Extended Bose–Hubbard model on the maple-leaf lattice at filling 1

Each site of the infinite maple-leaf lattice (the 3.3.3.3.6 tiling, whose bonds form disjoint hexagons, disjoint triangles and dimers) holds any number of bosons, n = b†b. A site has 2 hexagon bonds, 2 triangle bonds and 1 dimer bond.
H = −Σ_hexagon K_ij − Σ_triangle K_ij − Σ_dimer K_ij + 2 Σ_hexagon n_i n_j + 2 Σ_triangle n_i n_j + 2 Σ_dimer n_i n_j + Σ u_i, with K_ij = b_i†b_j + h.c. and u = 8n(n − 1).
Bound e, the lowest energy per site at mean density ⟨n⟩ = 1.

Bounds and percentage ranges are rounded outwards (lower ends down, upper ends up). Gaps and other percentages come from the printed numbers.

Anderson's bound writes H as a sum of overlapping cluster Hamiltonians h, each at least its lowest level. A chemical potential handles the density: replacing u by v = u − 8n shifts e by −8. Each h conserves N = Σ n, so small N can be diagonalized (levels at or near the minimum are rounded down, to certified floors). For the tail of large N, h is bounded by a sum of one-site floors, since ±K_ij ≤ n_i + n_j, and n_i n_j ≥ 0.
A hexagon bond has h = −K₁₂ + 2n₁n₂ + 0.2(v₁ + v₂). On |1, 1⟩, |2, 0⟩ (symmetrized) it is [−1.2, −2; −2, 0]. For N = 0…4 the lowest levels are 0, −2.6, −2.6881, −0.2, 4.866. For whole n the floor is 1.6n² − 4.2n ≥ 3n − 8 on each end, so h ≥ 3N − 16, which is at least −1 from N = 5 on.
A triangle bond has the same h as a hexagon bond.
A dimer bond has the same h as a hexagon bond.
So e ≥ 8 − 2.6881 − 2.6881 + 1/2 × (−2.6881) ≥ 1.279.

For the star of bonds around a site, let h be 0.65u − 8.63n at the centre, plus the mean of 0.14u − 2.3n − K + 2n n_centre over its 2 hexagon neighbours, plus the mean of 0.14u − 2.3n − K + 2n n_centre over its 2 triangle neighbours, plus 0.07u − 1.15n − 0.5K + n n_centre for its dimer neighbour. For N = 0…9 the lowest levels are 0, −8.794, −9.917, −10.477, −10.811, −10.981, −10.982, −10.728, −10.26, −9.627, and none is below −8.844 from there to N = 22. For whole n the floor is 5.2n² − 16.33n ≥ 3n − 17.86 on the centre, 0.56n² − 2.21n ≥ 3n − 12.05 on each of 2 tips, 0.56n² − 2.21n ≥ 3n − 12.05 on each of 2 tips and 0.56n² − 2.21n ≥ 3n − 12.05 on one tip, so h ≥ 3N − 78.11, which is at least −9.11 from N = 23 on. The stars add up to H with u replaced by u − 14.38n, so e ≥ 14.38 − 10.982 ≥ 3.398.

Trial states bound e from above. The best Gutzwiller product of one-site states that was found has probabilities P(0), P(1), … ≈ 0.131, 0.741, 0.124, 0.004, <0.001, … with |⟨b⟩| = 0.78. From its unrounded amplitudes, on-site energy 2.1575, neighbours' interaction 5 and hopping −3.0234 give e ≤ 4.135. Products of clusters of 2 sites, holding 1/3 of the hexagon bonds and 1/3 of the dimer bonds, give 4.072. Those of 3 sites, holding all the triangle bonds, give 3.999. Those of 4 sites, holding 1/3 of the hexagon bonds, 2/3 of the triangle bonds and 1/2 of the dimer bonds, give 3.960.

In the table, a cluster's bonds first have equal weights within a class, each with its share of its ends. Then each u, n, K_ij and n_i n_j gets its own weight. The chemical potential is optimized for every entry. Sectors up to the listed N are certified one by one, on symmetric states, which hold the lowest level by Perron–Frobenius. A star's rim is the bonds among its tips. Reweighting the stars with their rims stalled, so that entry repeats the equal weights' bound. Gaps from the reweighted bounds to 3.960 are relative to T = 3.13, the size of the hopping energy in the cluster product.
clusters | sites | N ≤ | states in the largest sector | e ≥ (equal) | e ≥ (reweighted) | gap | seconds
bonds | 2, 2, 2 | 24 | 13 | 1.279 | 1.279 | 86% | 0.3
triangles | 3, 3 | 8 | 45 | 2.435 | 2.510 | 46% | 0.3
two triangles on one bond | 4, 4 | 13 | 560 | 2.885 | 2.970 | 32% | 2
stars | 6 | 23 | 29484 | 3.326 | 3.398 | 18% | 21
stars with their rims | 6 | 23 | 98280 | 3.243 | 3.243 | 23% | 200

Once averaged over the lattice's symmetries, a state has the same ⟨n⟩, ⟨u⟩ and ⟨K⟩ throughout each class, and reweighting exploits that. The optimum of the equally weighted stars has these uncertified averages:
part | averages | its best share of the class's u or K
α: 1 site of degree 5 | ⟨n⟩ = 1.00, ⟨u⟩ = 2.56 | 0.65
β: 2 sites of degree 1 | ⟨n⟩ = 1.00, ⟨u⟩ = 1.66 | 0.14
γ: 2 sites of degree 1 | ⟨n⟩ = 1.00, ⟨u⟩ = 1.66 | 0.14
δ: 1 site of degree 1 | ⟨n⟩ = 1.00, ⟨u⟩ = 1.66 | 0.07
2 hexagon bonds α–β | ⟨K⟩ = 1.39 | 1.00
2 triangle bonds α–γ | ⟨K⟩ = 1.39 | 1.00
1 dimer bond α–δ | ⟨K⟩ = 1.39 | 1.00
After reweighting, ⟨u⟩ = 2.17 on sites, ⟨K⟩ = 1.40 on hexagon bonds, ⟨K⟩ = 1.40 on triangle bonds and ⟨K⟩ = 1.40 on dimer bonds. Leaving the weights of n or of u unoptimized gives 3.364 or 3.326. With all weights free, also making equivalent sites agree on every P(n) up to n = 4 adds nothing visible. At the reweighted optimum (3.398) the 6-site cluster has N = 6, and P(n) ≈ 0.133, 0.738, 0.126, 0.003, <0.001, … on a site of degree 5, against 0.134, 0.736, 0.126, 0.004, <0.001, … in the cluster product. Thus 3.398 ≤ e ≤ 3.960, and the Gutzwiller bound is too high by 5.5% to 24% of T.

With the hopping scaled by s, using reweighted two triangles on one bond:
s | e ≥ | Gutzwiller e ≤ | its largest |⟨b⟩|
1/4 | 4.897 | 5.000 | 0
1/2 | 4.523 | 5.000 | 0
3/4 | 3.852 | 4.775 | 0.63
5/4 | 1.968 | 3.305 | 0.84
3/2 | 0.897 | 2.371 | 0.88
2 | −1.356 | 0.326 | 0.92
As e is concave in s, the true hopping energy at s = 1 is at least (−1.356 − 3.96)/1 = −5.316 and at most (3.96 − 4.897)/0.75 < −1.249.